Temple and Schur bounds for Ni₂Cu₂ as a square with coupled diagonals

Sites 1, 2 are Ni²⁺ (s = 1); sites 3, 4 are Cu²⁺ (s = 1/2). H = Σ J Sᵢ·Sⱼ over 6 bonds (model values, cm⁻¹):
J = 60 on 1–4, 2–4, 3–4
J = 36 on 1–3
J = 25 on 2–3
J = 8 on 1–2
Bound E(S), the lowest energy of total spin S, and find the ground state's spin.

Bounds are rounded outwards (lower ones down, upper ones up), and the squared elements w and the terms of Schur's sum are rounded up. Errors and differences come from the printed numbers.

With S(…) summing spins, H is H₀ = 8 S₁·S₂ + 25 S(1,2)·S₃ + 60 S(1,2,3)·S₄ plus V = 11 S₁·S₃. If S(1,2) and S(1,2,3) have spins a and b, H₀ has Kambe's levels ε = −8.5 a(a+1) − 17.5 b(b+1) + 30 S(S+1) − 47.875. Also 11 S₁·S₃ ≥ −11×(1/2)×(1 + 1) = −11.

By Weyl, a sector's nth level is at least its nth ε − 11; ρ is this bound for n = 2. Its first Kambe state has ⟨H⟩ = η ≥ E, where each bond of V adds J × projection factors × the dot product of the groups it joins. V's squared elements w to other states follow from 6j symbols, and only nonzero ones are listed. Temple gives E ≥ η − Σw/(ρ − η) if η < ρ. The Schur complement gives E ≥ L if L < ρ and Σ w/(ε − 11 − L) ≤ η − L.

S = 1, 4 multiplets: (a, b) = (2, 3/2) at ε = −104.5, (1, 3/2) at −70.5, (1, 1/2) at −18, (0, 1/2) at −1.
  η = −104.5 + 11×(1/2)×(−3/2) = −112.75, and ρ = −81.5.
  To (1, 3/2) at −70.5: w = 11²×5/16 < 37.82
  Temple: E ≥ −112.75 − 37.82/31.25 ≥ −113.961.
  Schur: L = −113.917 works, as 37.82/32.417 ≤ 1.1667 ≤ 1.167.

S = 0, 2 multiplets: (a, b) = (1, 1/2) at ε = −78, (0, 1/2) at −61.
  η = −78 + 11×(1/2)×(−1) = −83.5, and ρ = −72.
  To (0, 1/2) at −61: w = 11²×1/2 = 60.5
  Temple: E ≥ −83.5 − 60.5/11.5 ≥ −88.761.
  Schur: L = −87.423 works, as 60.5/15.423 ≤ 3.9228 ≤ 3.923.

Diagonalization certifies −113.57515 ≤ E(1) ≤ −113.57514. Errors from that upper end, relative to η − E ≈ −112.75 + 113.57514 = 0.82514, with Schur and Ritz keeping the lowest Kambe states exactly:
  Weyl: ≥ −115.5 (233%)
  Temple: ≥ −113.961 (47%)
  1 state: ≥ −113.917 (41%), ≤ −112.75 (100%)
  2 states: ≥ −113.57515 (<0.01%), ≤ −113.57514 (<0.01%)
Second-order perturbation theory, −112.75 − 37.82/34 ≈ −113.862, is too low by 35% of η − E.

For other spins Weyl gives E(2) ≥ −83 from (2, 5/2), E(3) ≥ 97 from (2, 5/2). So S = 1 is lowest, by between −87.423 + 113.57514 = 26.15214 and −83.5 + 113.57515 = 30.07515 cm⁻¹.